Ground-state energy in 8 dimensions of matter with the Riesz repulsion 1/r⁹

Identical classical particles lie in 8 dimensions at mean density 1, with the pair energy v(r) = 1/r⁹. Bound e₀, the infimum of the energy per particle e over all periodic configurations, with any cell and any number of particles in it.

Bounds are rounded outwards (lower ones down, upper ones up). Gaps come from the printed bounds, and shares of the slack are rounded so that they add up.

The potential is a mixture of Gaussians, v = ∫ exp(−τr²) dμ with dμ = τ^(7/2) dτ/Γ(9/2). Each is positive and has a positive transform, so it contributes at least the larger of 0 and [(π/τ)⁴ − 1]/2. So split v at τ = π into the narrow part s = Γ(9/2, πr²)/(Γ(9/2) r⁹) and the wide part w, with ŵ(k) = ∫₀^π (π/τ)⁴ exp(−π²k²/τ) dμ. Poisson summation gives
e = b + ½ Σ n s(r) + ½ Σ m ŵ(k),
where n is the mean number of partners at distance r, m ≥ 0 is the Bragg intensity at |k| > 0 (1 for each reciprocal vector of a lattice), and transforms use exp(−2πik·x). Both sums are nonnegative, as in Onsager's argument, so e₀ ≥ b = [ŵ(0) − w(0)]/2 ≈ (29.6866 − 3.2985)/2, which rounds down to 13.1940.

Crystals, with both sums taken over all shells and their tails bounded:
crystal | first two r (n) | ½ Σ n s | first two k (m) | ½ Σ m ŵ | e, at most
E₈ | 1.414 (240), 2 (2160) | 0.9777 | 1.414 (240), 2 (2160) | 0.4404 | 14.613
D₈ | 1.297 (112), 1.834 (1136) | 1.6842 | 1.091 (16), 1.542 (368) | 0.7453 | 15.624
A₈ | 1.233 (72), 1.743 (756) | 2.189 | 1.082 (18), 1.431 (72) | 0.863 | 16.246
D₈* | 1.091 (16), 1.542 (368) | 2.5082 | 1.297 (112), 1.834 (1136) | 0.6572 | 16.360
A₈* | 1.082 (18), 1.431 (72) | 3.0322 | 1.233 (72), 1.743 (756) | 0.7794 | 17.006
ℤ⁸ | 1 (16), 1.414 (112) | 6.189 | 1 (16), 1.414 (112) | 1.400 | 20.783
Carried to more digits, the first has e ≤ 14.6121420.

The sums can't both be small. For any radial Schwartz function g, Σ n g(r) − Σ m ĝ(k) = ĝ(0) − g(0), so g ≤ s and ĝ ≥ −ŵ give Cohn and Kumar's bound e₀ ≥ b + [ĝ(0) − g(0)]/2. One shell, the same in r and k, satisfies this identity for every cubic in x = πr² times e⁻ˣ if x² − 9x + 15 = 0 and n = m = eˣ/((1/2)x − 1). The larger root is x = 6.791, so r = 1.4703 and n = 371.5. A cubic can thus gain at most (371.5/2)(0.004297 + 0.002049), which rounds up to 1.18. With x = πr² and y = πk², the transform takes x, x², x³ times e⁻ˣ to 4 − y, 20 − 10y + y², 120 − 90y + 18y² − y³ times e⁻ʸ. So
g = (0.312 + 0.211x + 0.303x² − 0.0381x³) e⁻ˣ has
ĝ = (2.644 + 0.188y − 0.3828y² + 0.0381y³) e⁻ʸ.
Interval arithmetic proves both inequalities for this pair, which gains 1.166: e₀ ≥ 14.36.

Optimized polynomials, verified in the same way. Gaps are relative to the upper bound. The shells (uncertified) are the first with a weight over 0.001 in the relaxed optimum, the cheapest n, m ≥ 0 that obey Poisson's formula to that degree. No configuration need have them.
degree | r (n) | k (m) | lower bound | gap | seconds
3 | 1.47 (372) | 1.47 (372) | 14.372 | 1.6% | 0.05
7 | 1.425 (262), 2.075 (3546) | 1.425 (262), 2.075 (3546) | 14.5671 | 0.31% | 0.08
11 | 1.417 (245), 2.02 (2488) | 1.417 (245), 2.02 (2488) | 14.6015 | 0.073% | 0.1
19 | 1.414 (240), 2.002 (2187) | 1.414 (240), 2.002 (2187) | 14.611348 | 0.0054% | 0.2
31 | 1.414 (240), 2 (2161) | 1.414 (240), 2 (2161) | 14.6121110 | 0.00021% | 0.4
So 14.6121110 ≤ e₀ ≤ 14.6121420. Cohn, Kumar, Miller, Radchenko and Viazovska proved the E₈ lattice optimal for every Gaussian, so it is the true ground state here.

On the E₈ crystal, the slack n (s − g)/2 or m (ŵ + ĝ)/2 of the last g is shared as under 0.1% at r = 1.414, under 0.1% at r = 2, 0.2% at r = 2.449, under 0.1% at k = 1.414, 0.1% at k = 2, 0.2% at k = 2.449 and 99.5% farther out.

With the g of degree 31, Σ n (s − g) is at most twice the gap of 3.10×10⁻⁵ in any configuration at least as good as the best crystal here. For r ≤ 1.15, s − g ≥ 0.07, so a particle averages at most 0.00089 partners there, where an ideal gas has 12. For r ≤ 1.25, s − g ≥ 0.013, so a particle averages at most 0.0048 partners there, where an ideal gas has 24. For 1.55 ≤ r ≤ 1.75, s − g ≥ 0.00028, so a particle averages at most 0.23 partners there, where an ideal gas has 222.